Driven two-photon Jaynes–Cummings model with a Kerr term: lowest level of a sector

A doublet (σz = ±1, σ₊ = σ₋† = |↑⟩⟨↓|) couples to an untruncated oscillator a. In units of a's quantum,
H = a†a + 0.1σz + 0.05a†²a² + 0.4(a²σ₊ + a†²σ₋) + 0.25(σ₊ + σ₋).
Enclose the lowest energy E among the states that H connects to |0,↓⟩ (no quanta).

Bounds are rounded outwards (lower ones down, upper ones up). Gaps, misses and percentage errors come from the printed numbers.

a²σ₊ annihilates |0,↓⟩, and σ₊ and a†²σ₋ alternately generate |0,↓⟩, |0,↑⟩, |2,↓⟩, |2,↑⟩, |4,↓⟩, …. In this chain d(n) = ⟨n|H|n⟩ and β(n) = ⟨n−1|H|n⟩², counting sites from 0.
|2j,↓⟩: d(2j) = 2j − 0.1 + 0.05(2j)(2j−1) = 0.2j² + 1.9j − 0.1, β(2j) = 0.16(2j)(2j−1).
|2j,↑⟩: d(2j+1) = 2j + 0.1 + 0.05(2j)(2j−1) = 0.2j² + 1.9j + 0.1, β(2j+1) = 0.0625.
Thus d = −0.1, 0.1, 2, 2.2, 4.5, 4.7, 7.4, 7.6, … and β = 0, 0.0625, 0.32, 0.0625, 1.92, 0.0625, 4.8, 0.0625, ….

For any weight q > 0, a link can lower the energy by at most qψ(n)² + (β/q)ψ(n−1)², by a completed square. So H ≥ diag R, with R(n) = d(n) − q(n) − β(n+1)/q(n+1) and q(0) = 0. The weights q(2j) = 2j and q(2j+1) = 0.25 give
R(2j) = 0.2j² + 1.9j − 0.1 − 2j − 0.25 = 0.2j² − 0.1j − 0.35,
R(2j+1) = 0.2j² + 1.9j + 0.1 − 0.25 − 0.16(2j+1) = 0.2j² + 1.58j − 0.31.
So R = −0.35, −0.31, −0.25, 1.47, 0.25, … and E ≥ R(0) = −0.35.

Now keep sites 0 to 3 exact. For the tail, q(2j) = 2j and q(2j+1) = 1 give
R(2j) = 0.2j² + 1.9j − 0.1 − 2j − 0.0625 = 0.2j² − 0.1j − 0.1625,
R(2j+1) = 0.2j² + 1.9j + 0.1 − 1 − 0.16(2j+1) = 0.2j² + 1.58j − 1.06.
Beyond site 3, R(n) ≥ R(4) = 0.4375 ≥ x = −0.3218, so there the pivots of H − x, eliminated inwards by p(n) = d(n) − x − β(n+1)/p(n+1), are at least q(n). From q(4) = 4, rounding down:
p(3): 2.5218 − 1.92/4 → 2.0418
p(2): 2.3218 − 0.0625/2.0418 → 2.2911
p(1): 0.4218 − 0.32/2.2911 → 0.2821
p(0): 0.2218 − 0.0625/0.2821 → 0.0002
All are positive, so E ≥ −0.3218. The state ψ = (50, −44, 11, −1) has Σψ² = 4558 and Σdψ² = −250 + 193.6 + 242 + 2.2 = 187.8, and the links subtract 2(2200√0.0625 + 484√0.32 + 11√0.0625) ≥ 1653.08, so ⟨H⟩ ≤ (187.8 − 1653.08)/4558 ≤ −0.3214.

The coupling lowers the level by S = d(0) − E ≈ 0.222. Each row is a separate certificate, whose pivots keep more digits than the worked ones.
last site kept | lower (pivots) | upper (chain cut there) | gap/S | time
1 | −0.331 | −0.269 | 0.28 | 3 ms
2 | −0.3225 | −0.3208 | 0.0077 | 3 ms
3 | −0.32166 | −0.32149 | 7.7e-4 | 3 ms
4 | −0.3216215 | −0.3216195 | 9.0e-6 | 2 ms
5 | −0.321620003 | −0.321619931 | 3.2e-7 | 3 ms

The bound −0.35 misses by 13% of S, of which 72% is ⟨R⟩ − R(0) and 28% the dropped squares. Uncertified, ⟨a†a⟩ ≈ 0.0530 and ⟨σz⟩ ≈ −0.143.

Second-order perturbation theory about site 0 gives −0.1 − 0.0625/0.2 ≈ −0.4125, which is too low by 41% of S. Fourth order adds (0.0625/0.2²)(0.0625/0.2 − 0.32/2.1) ≈ 0.2502, and the sum, −0.1623, is too high by 72% of S.

With the couplings scaled by λ, new round weights, and the miss and S taken from each row's upper bound:
λ | bound from the least R | E | its miss/S
0.25 | −0.1313 | [−0.1187, −0.1186] | 68%
0.5 | −0.1900 | [−0.1678, −0.1677] | 33%
1.5 | −0.635 | [−0.525, −0.524] | 26%
2 | −0.940 | [−0.768, −0.767] | 26%
3 | −1.756 | [−1.483, −1.482] | 20%